Cutting a nine-site piece of the triangular lattice into fragments: lower bounds in the attractive Hubbard model

The sites, with one orbital each, lie on a triangular grid:

 1   2   3   4
   5       6
     7   8
       9

The 12 nearest-neighbour bonds are 1–2–3–4, 7–8–9, 1–5, 2–5, 3–6, 4–6, 5–7, 6–8 and 7–9. The Hamiltonian is H = −t Σ hᵢⱼ + U Σ nᵢ↑nᵢ↓, where hᵢⱼ = Σσ (c†ᵢσ cⱼσ + h.c.) hops along a bond. Here t = 1 and U = −4, so energies are in units of t.

We bound E₀, the lowest energy of this finite lattice model with five electrons, using interacting pieces of at most six sites.

Bounds are rounded outwards (lower ones down, upper ones up). Gaps and percentages come from the printed numbers.

From above, the best determinant found gives −13.957 and a Lanczos vector of spin 1/2 over 3024 determinants gives E₀ ≤ −15.044, with a hopping energy of −9.84. For a lower bound, put xᵢ = nᵢ − 1 and qᵢ = xᵢ²/2. Since Σxᵢ = −4, the on-site terms equal −4Σqᵢ + 8, and any multiple μ(Σxᵢ + 4) can be subtracted. If H is cut into pieces, E₀ is at least the sum of their lowest eigenvalues, each taken over all electron numbers N and spins S (Anderson's bound).

Start with the bonds. Each term is shared equally among those of the 12 pieces that contain it. Here μ = −1.8, which leaves a constant of 15.2. Like pieces share a row.

piece | how many | N, S | energy ≥
−h₁₂ − 2q₁ − (4/3)q₂ + 0.9x₁ + 0.6x₂ | 6 | 0, 0 | −3.167
−h₂₃ − (4/3)(q₂ + q₃) + 0.6(x₂ + x₃) | 6 | 2, 0 | −2.775

So E₀ ≥ 15.2 − 6×3.167 − 6×2.775 = −20.452. The pieces' ground states disagree: ⟨q₂⟩ is 0.329 in {2, 3} but 0.500 in {1, 2} (the symmetry-averaged trial state has 0.355). Moving a little of a term to the piece where it contributes the higher energy raises the sum.

The next table tunes the shares, then adds a free-electron piece that spans the whole graph (its minimum is −Σ|one-electron levels|), and then lets overlapping pieces trade terms Sᵢ·Sⱼ, xᵢxⱼ and longer hops that cancel in the sum. Each entry has its own tuned μ. A piece that lies inside a larger one is dropped.

pieces | how many | sites in each | equal | tuned | free piece | trades | gap/hopping energy | seconds
bonds | 12 | 2 | −20.30 | −19.44 | −18.74 | −18.74 | 38% | 0.3
stars (a site and its neighbours) | 6 | 4 | −17.88 | −16.89 | −16.85 | −16.38 | 14% | 0.2
connected triples | 15 | 3 | −19.73 | −18.07 | −17.74 | −16.85 | 18% | 0.5
connected sets of four | 21 | 4 | −18.81 | −16.89 | −16.85 | −16.35 | 13% | 1.6
bonds with all their neighbours | 6 | 5–6 | −17.46 | −16.15 | −16.15 | −16.11 | 11% | 4.0

For the bonds with all their neighbours, the three steps remove 54%, 0% and 2% of the equal shares' gap.

Here is a whole certificate on the bonds with all their neighbours, with the shares from the column “tuned” rounded. Here μ = −0.9, which leaves a constant of 11.6. Three pieces are left with no terms. Copies are images under the symmetries of H. A piece's slack is its mean in the symmetry-averaged trial state less its bound.

piece | copies | N, S | energy ≥ | slack
−0.9(h₁₂ + h₃₄) − 0.1(h₁₅ + h₄₆) − h₂₃ − 0.5(h₂₅ + h₃₆) − 2(q₁ + q₄) − 3.9(q₂ + q₃) − 0.1(q₅ + q₆) + 0.45(x₁ + x₄) + 0.7(x₂ + x₃) + 0.2(x₅ + x₆) | 3 | 4, 0 | −9.251 | 0.370

So E₀ ≥ 11.6 − 3×9.251 = −16.153. The best entry in the table of all the cuts gives −16.11 ≤ E₀ ≤ −15.044.